H at the focus of a paraboloid and in an electric field of 0.3: a lower bound from the local energy, built term by term

An electron moves at distance r from a nucleus of charge 1 fixed at the origin. An electric field of 0.3 is parallel to z. A hard wall confines it to r − z ≤ 5. E is the ground-state energy. In atomic units
  H = −∇²/2 + V, with V = 3z/10 − 1/r.
A large variational calculation gives E ≈ −0.484486 (computed). The task is to prove a lower bound without a basis set.

The configurations are |z| ≤ r with r − z ≤ 5. The lowest state is unique and has no nodes, so it is a function of r and z. With Δ = ∇²,
  |∇r|² = 1, |∇z|² = 1, ∇r·∇z = z/r, Δr = 2/r, Δz = 0.

The local energy of φ = exp(−S) is
  W = Hφ/φ = V + ΔS/2 − |∇S|²/2.
For any state ψ of this form, integration by parts gives ⟨ψ|H − W|ψ⟩ = ∫|∇ψ − ψ∇φ/φ|²/2 ≥ 0, so E ≥ inf W (Barta's inequality). Here S must be finite inside the region. It may have cusps, but no kink across a surface, which would add a delta function to W. W is concave in the coefficients of S, so optimizing them is a convex problem with one constraint for each configuration, and only a few constraints are active. Adding a multiple of f to S changes W at the rate Δf/2 − ∇S·∇f. It can raise the best bound by at most its coefficient times the sum of these rates, weighted by the active constraints' Lagrange multipliers. Limits are for ε → 0⁺. Where W diverges, the constraint is that its leading coefficient is not negative, and the rates are those of that coefficient. The rates use the printed coefficients. Multipliers and optimized values are only computed. The multipliers add up to 1, apart from those where W diverges, and negligible ones are left out. “Proved” means that W ≥ the bound, with its denominators cleared, was verified rigorously for all configurations by Bernstein subdivision. Proved bounds are rounded down, and the gaps and their percentages come from the bounds and E as printed.

Start with S = αr + βz + γ ln(5 − r + z), for which
  W = (α − 1)/r + 3z/10 − γ/(r(5 − r + z)) − γ/(5 − r + z)² + γz/(r(5 − r + z)²) − (α − γ/(5 − r + z))²/2 − (β + γ/(5 − r + z))²/2 − z(α − γ/(5 − r + z))(β + γ/(5 − r + z))/r.
With γ = −0.5, β = 0.4 and α = 0.94, E ≥ −0.679 is proved, which leaves a gap of 0.19 to the computed E.
At the optimum, the active constraints are:
  (1) r = 2.13, z = −1.39 (at 131° to +z): multiplier 0.63
  (2) r = 0.37, z = 0.37 (along +z): multiplier 0.37
Constraint (2) lies on r = ℓ, z = ℓ for some ℓ, where
  W = (5α − γ − 5)/(5ℓ) − (α + β)²/2 + 3ℓ/10.

Each new term comes from a scan of simple ones, with constants sized from the variational wave function. Every candidate in turn is added, with all the coefficients roughly optimized, and one is picked by how much of the gap it closes, with a penalty for a long Δf. The other candidates shown are sampled afterwards, favouring those that gain, but leaving out any that beat it or nearly tie. Pairs of the candidates shown are tried too, though some may be skipped. A pair is kept only if it looks clearly better than those tried that include the term picked and have no tiny coefficient. The search also tries dropping a term that it added earlier, or changing any constant in it. These tries are reported only when they are adopted.

Round 1. About 45 candidates are tried for a term δf, including these:
  f = z/(3 + r), Δf = 2z/(3 + r)³ − 4z/(r(3 + r)²).
  f = ln(3 + r), Δf = 2/(r(3 + r)) − 1/(3 + r)².
  f = ln(5 + r − z), Δf = 10/(r(5 + r − z)²).
  f = r² − z², Δf = 4.
With all the coefficients optimized again:
  f | rates at (1), (2) | weighted sum | best δ | bound
  z/(3 + r) | 0.12, −0.52 | −0.12 | −1.8 | −0.536
  ln(3 + r) | −0.17, 0.36 | 0.026 | 0.98 | −0.667
  ln(5 + r − z) | −0.20, 0.54 | 0.074 | 2.5 | −0.541
  r² − z² | −1.13, 2 | 0.028 | no gain (meaning under about 1% of what is left to gain)
Keep z/(3 + r), so that S = αr + βz + γ ln(5 − r + z) + δz/(3 + r).
With δ = −1.8, γ = −1, β = 0.969 and α = 0.802, E ≥ −0.539 is proved, which leaves a gap of 0.055.
At the optimum, the active constraints are:
  (1) r = 2.47, z = −0.77 (at 108° to +z): multiplier 0.72
  (2) r = 1.26, z = 1.26 (along +z): multiplier 0.2
  (3) r = 0.1, z = −0.1 (along −z): multiplier 0.08
Constraint (3) lies on r = ℓ, z = −ℓ for some ℓ, where
  W = (α − 1)/ℓ − 3ℓ/10 + 2δ/(3 + ℓ)² − δℓ/(3 + ℓ)³ − γ/(ℓ(5 − 2ℓ)) − 2γ/(5 − 2ℓ)² − (α − β − δ/(3 + ℓ) + δℓ/(3 + ℓ)² − 2γ/(5 − 2ℓ))²/2.

Round 2. About 40 candidates are tried for a term ηf, including these:
  f = z²/r, Δf = 2/r − 4z²/r³.
  f = r², Δf = 6. It makes ε²W → −2η² at r = 1/ε, z = 1/ε, so η = 0.
  f = ln(5 + r − z).
  f = z/(1 + r)², Δf = 6z/(1 + r)⁴ − 8z/(r(1 + r)³).
  f = ln(1 + r + z), Δf = 2/(r(1 + r + z)²).
  f = (r − z)², Δf = 8 − 8z/r.
  f = 1/(5 + r − z), Δf = −2/(r(5 + r − z)²) + 4/(5 + r − z)³ − 4z/(r(5 + r − z)³).
With all the coefficients optimized again:
  f | rates at (1), (2), (3) | weighted sum | best η | bound
  z²/r | 0.24, −2.3, −11 | −1.2 | −0.0040 | −0.533
  ln(5 + r − z) | −0.17, 0.16, 1.5 | 0.030 | 1.1 | −0.510
  z/(1 + r)² | −0.0057, −0.17, 3.3 | 0.23 | 0.093 | −0.525
  ln(1 + r + z) | −0.30, −0.77, 10 | 0.43 | 0.087 | −0.510
  (r − z)² | −5.4, 0, 7.4 | −3.3 | −0.012 | −0.517
  1/(5 + r − z) | 0.023, −0.032, −0.28 | −0.012 | −3.2 | −0.509
Keep 1/(5 + r − z), so that S = αr + βz + γ ln(5 − r + z) + δz/(3 + r) + η/(5 + r − z).
With η = −3, δ = −1.3, γ = −1, β = 0.934 and α = 0.698, E ≥ −0.51 is proved, which leaves a gap of 0.026.
At the optimum, the active constraints are:
  (1) r = 1.98, z = −0.74 (at 112° to +z): multiplier 0.59
  (2) r = 0.83, z = 0.39 (at 62° to +z): multiplier 0.3
  (3) r = 0.26, z = −0.26 (along −z): multiplier 0.11
  (4) r = 2.5, z = 2ε − 2.5 (at the wall, along −z): ε²W → −γ²/2 − γ/2, multiplier 0.14

Round 3. Try other constants in the term z/(3 + r), written as z/(k + r):
  k = 0.5: −0.5290
  k = 1: −0.5220
  k = 10: −0.5052
Keep k = 10, so that S = αr + βz + γ ln(5 − r + z) + δz/(10 + r) + η/(5 + r − z).
With η = −2.3, δ = −11.6, γ = −1, β = 1.655 and α = 0.71, E ≥ −0.506 is proved, which leaves a gap of 0.022.
At the optimum, the active constraints are:
  (1) r = 1.68, z = −0.6 (at 111° to +z): multiplier 0.83
  (2) r = 0.76, z = 0.64 (at 33° to +z): multiplier 0.12
  (3) r = 0.14, z = −0.14 (along −z): multiplier 0.05
  (4) r = 2.5, z = 2ε − 2.5 (at the wall, along −z): ε²W → −γ²/2 − γ/2, multiplier 0.18

Round 4. About 40 candidates are tried for a term ζf, including these:
  f = z/(1 + r)².
  f = (r − z)².
  f = z², Δf = 2. It makes ε²W → −2ζ² at r = 1/ε, z = 1/ε, so ζ = 0.
  f = ln(2 + r²), Δf = 6/(2 + r²) − 4r²/(2 + r²)².
  f = z/(0.5 + r)², Δf = 6z/(0.5 + r)⁴ − 8z/(r(0.5 + r)³).
With all the coefficients optimized again:
  f | rates at (1), (2), (3), (4) | weighted sum | best ζ | bound
  z/(1 + r)² | −0.0035, −0.49, 2.9, 0 | 0.083 | 0.0070 | −0.5048
  (r − z)² | 0.36, 0.60, 7.1, 0 | 0.73 | 0.016 | −0.4988
  ln(2 + r²) | −0.30, 0.22, 1.4, 0 | −0.15 | −0.014 | −0.5039
  z/(0.5 + r)² | −0.028, −0.83, 14, 0 | 0.58 | 0.0015 | −0.5047
Keep (r − z)², so that S = αr + βz + γ ln(5 − r + z) + δz/(10 + r) + η/(5 + r − z) + ζ(r − z)².
With ζ = 0.016, η = −5.3, δ = −12, γ = −1, β = 1.799 and α = 0.603, E ≥ −0.4991 is proved, which leaves a gap of 0.015.
At the optimum, the active constraints are:
  (1) r = 2.17, z = −0.73 (at 110° to +z): multiplier 0.54
  (2) r = 0.93, z = 0.41 (at 64° to +z): multiplier 0.32
  (3) r = 0.27, z = −0.27 (along −z): multiplier 0.14
  (4) r = 2.5, z = 2ε − 2.5 (at the wall, along −z): ε²W → −γ²/2 − γ/2, multiplier 0.12

Round 5. About 35 candidates are tried for a term κf, including these:
  f = z/(1 + r)².
  f = ln(1 + r + z).
  f = z³/r², Δf = 6z/r² − 10z³/r⁴.
  f = rz, Δf = 4z/r. It makes ε²W → −2κ² at r = 1/ε, z = 1/ε, so κ = 0.
With all the coefficients optimized again:
  f | rates at (1), (2), (3), (4) | weighted sum | best κ | bound
  z/(1 + r)² | −0.0076, −0.22, 1.9, 0 | 0.19 | 0.056 | −0.4951
  ln(1 + r + z) | −0.29, −0.63, 3.7, 0 | 0.16 | 0.012 | −0.4978
  z³/r² | −0.38, 0.72, 8.2, 0 | 1.2 | 0.00024 | −0.4986
Keep z/(1 + r)², so that S = αr + βz + γ ln(5 − r + z) + δz/(10 + r) + η/(5 + r − z) + ζ(r − z)² + κz/(1 + r)².
With κ = 0.06, ζ = 0.023, η = −6.5, δ = −14.6, γ = −1, β = 2.0618 and α = 0.556, E ≥ −0.4954 is proved, which leaves a gap of 0.011.

In all, S = 0.556r + 2.0618z − ln(5 − r + z) − 14.6z/(10 + r) − 6.5/(5 + r − z) + 0.023(r − z)² + 0.06z/(1 + r)²
gives E ≥ −0.4954. The gap is 5.6% of the first one. Optimized, all the terms give −0.4951, and leaving out one that was added earlier would give:
  without z/(10 + r): −0.529
  without 1/(5 + r − z): −0.515
  without (r − z)²: −0.505